Quantum Max Cut on a bipartite graph with 6 vertices and 6 edges, with weights

On 6 qubits, hᵢⱼ = (1 − SWAPᵢⱼ)/2 projects on a singlet. Bound the top eigenvalue λ of Σ w hᵢⱼ over the 6 edges:
w = 3 on 3–4
w = 2 on 2–5
w = 1 on 1–2, 2–3, 4–5, 5–6

Bounds are rounded outwards (lower ones down, upper ones up). Percentages come from the printed bounds, and the share of λ that the matching achieves is rounded down.

Any state's score bounds λ from below. A maximum cut, {1,3,5} | {2,4,6}, takes every edge, and scores 9/2 as a product state. Singlets on the matching 2–5, 3–4 leave 1/4 on the other edges, and score 5 + 4/4 = 6.

From above, a star of d edges has Σh ≤ (d+1)/2, so the positive parts of 2⟨h⟩ − 1 form a fractional matching. Its dual, yᵢ + yⱼ ≥ w with y = 3 on {3} and 1 on {2,5} (0 elsewhere), gives λ ≤ (9 + 5)/2 = 7.

Squares of Hermitian operators are nonnegative, and expand by h² = h and {hᵢⱼ, hᵢₖ} = (hᵢⱼ + hᵢₖ − hⱼₖ)/2. Images are under (1 6)(2 5)(3 4).
  (5 − 3(h₁₂ + h₂₅) − h₂₃)² = 25 − 15(h₁₂ + h₂₅) − 6h₂₃ − 1.5(h₁₃ + h₃₅) − 4.5h₁₅, weight 21, 2 images
  (10 − 3h₂₃ − 9h₃₄)² = 100 − 37.5h₂₃ − 85.5h₃₄ − 13.5h₂₄, weight 5, 2 images
The weighted sum is ≥ 0, with constant 2×21×25 + 2×5×100 = 2050. Dropping non-edges, each coefficient of −h should reach 315w:
  1–2, 5–6: 21×15 = 315
  2–3, 4–5: 21×6 + 5×37.5 = 313.5, short by 1.5 each
  2–5: 2×21×15 = 630
  3–4: 2×5×85.5 = 855, short by 90
Since h ≤ 1, λ ≤ (2050 + 93)/315 < 6.8032.

Diagonalization certifies 6.65186 ≤ λ ≤ 6.65187. Measured from the lower end, the stars are 5.2% off and these squares 2.3%. At level k of a hierarchy, a semidefinite program finds the best sum of squares of degree-k polynomials in Paulis or swaps:
  Pauli level 1 (9 moments): λ ≤ 9.0001, 35% off
  swap level 1 (36 moments): λ ≤ 6.6529, 0.016% off
  Pauli level 2 (36 moments): λ ≤ 6.65187, <0.001% off
  swap level 2 (47 moments, 0.3 s): λ ≤ 6.65187, <0.001% off

Total spin 3 scores 0. For each lower total spin S, the top eigenvalue, and its bound from swap level 1 with ⟨hS²⟩ = S(S+1)⟨h⟩ imposed:
  S = 2, irrep [5,1], dimension 6 − 1 = 5: x/2 ≈ 3.831, where x³ − 14x² + 53x − 34 = 0; bound 3.831
  S = 1, irrep [4,2], dimension 15 − 6 = 9: 6.297; bound 6.301
  S = 0, irrep [3,3], dimension 20 − 15 = 5: x/2 ≈ 6.652, where x⁴ − 32x³ + 356x² − 1612x + 2460 = 0; bound 6.652
Only S = 0 has a bound reaching λ.

By the printed squares alone, the matching achieves 6/6.8032 ≥ 88.1% of λ.